Slowest relaxation of a stirred mixture of 4 species

N particles react by
2A ⇌ 2B, k = 2 forward, 2 back
A + B ⇌ A + D, k = 2 forward, 2 back
A + B ⇌ B + C, k = 3 forward, 1 back
A + B ⇌ 2C, k = 9 forward, 1 back
A + B ⇌ 2D, k = 1 forward, 1 back
A + C ⇌ A + D, k = 1 forward, 3 back
A + D ⇌ 2C, k = 9 forward, 1 back
at rates k·nn′/N, or k·n(n − 1)/N for like reactants. Bound the master equation's least nonzero decay rate Δ, over all compositions, as N → ∞.

All bounds are rounded outwards (lower ones down, upper ones up). The percentage width comes from the printed bounds.

Write dp/dt = −Hp/N. Detailed balance holds at A:B:C:D = 1:1:3:1, so H is similar to a sum of positive terms hᵢⱼ, one for each pair of particles. Two particles: H = [[4,−4], [−4,4]] on AA,BB; H = [[15,0,−2,−1,−2,−2], [0,1,−3,0,0,0], [−2,−1,14,0,−2,0], [−3,0,0,1,0,0], [−9,0,−9,0,4,0], [−1,0,0,0,0,2]] on AB,AC,AD,BC,CC,DD; and H = 0 on any other pair. So a pair term has norm at most 16.977.

Upper bounds. The fractions obey a′ = −4a² − 13ab − 9ad + 4b² + bc + 2c² + d², b′ = 4a² − 12ab + 2ad − 4b² + c² + d², c′ = 21ab − ac + 21ad − bc − 4c², d′ = 4ab + ac − 14ad + c² − 2d². Near an equilibrium, linear observables are eigenfunctions up to an error of order 1/√N, so each nonzero eigenvalue x of the linearized dynamics is at least Δ. Its matrix is minus the Jacobian. For example, by composition A:B:C:D,
1:1:3:1 has [[30,2,−13,7], [2,20,−6,−4], [−39,−18,26,−21], [7,−4,−7,18]]/6, x(36x³ − 564x² + 2437x − 3052) = 0, so Δ ≤ 2.283.

Lower bounds. H² sums products of pair terms that coincide (≥ 0), share one particle (T) or are disjoint (R ≥ 0). If T + tR ≥ κH for n particles and some fixed t, averaging over the n-subsets of N particles gives T + tR(n − 3)/(N − 3) ≥ κH(N − 2)/(n − 2). For large N the left side is at most H², so Δ ≥ κ/(n − 2).

Lower bounds on Δ as n grows. Knabe's version uses only the n-particle gap ε and the pair term's norm, and the other columns are κ/(n − 2):
n | largest matrix | gap ε of H ≥ | Knabe (ε − 16.977)/(n − 2) | t = 0 | t = 1 | t = 100 | seconds
3 | 20 | 0.8515 | none | fails (≈ −11) | fails (≈ −11) | fails (≈ −11) | 0.02
4 | 35 | 2.56 | none | fails (≈ −4.5) | fails (≈ −3.8) | fails (≈ −0.40) | 0.03
5 | 56 | 4.709 | none | fails (≈ −2.2) | fails (≈ −1.0) | 2.13 | 0.04
7 | 120 | 9.569 | none | fails (≈ −0.46) | 0.329 | 2.230 | 0.07
10 | 286 | 17.07 | 0.0116 | 0.191 | 1.03 | 2.256 | 0.4

So 2.256 ≤ Δ ≤ 2.283, a width of 1.2% of the upper bound. A worst state (uncertified) at n = 10, t = 100 has mean composition 19:16:45:20%, against 17:17:50:17% (100% in all before rounding) for the best equilibrium above.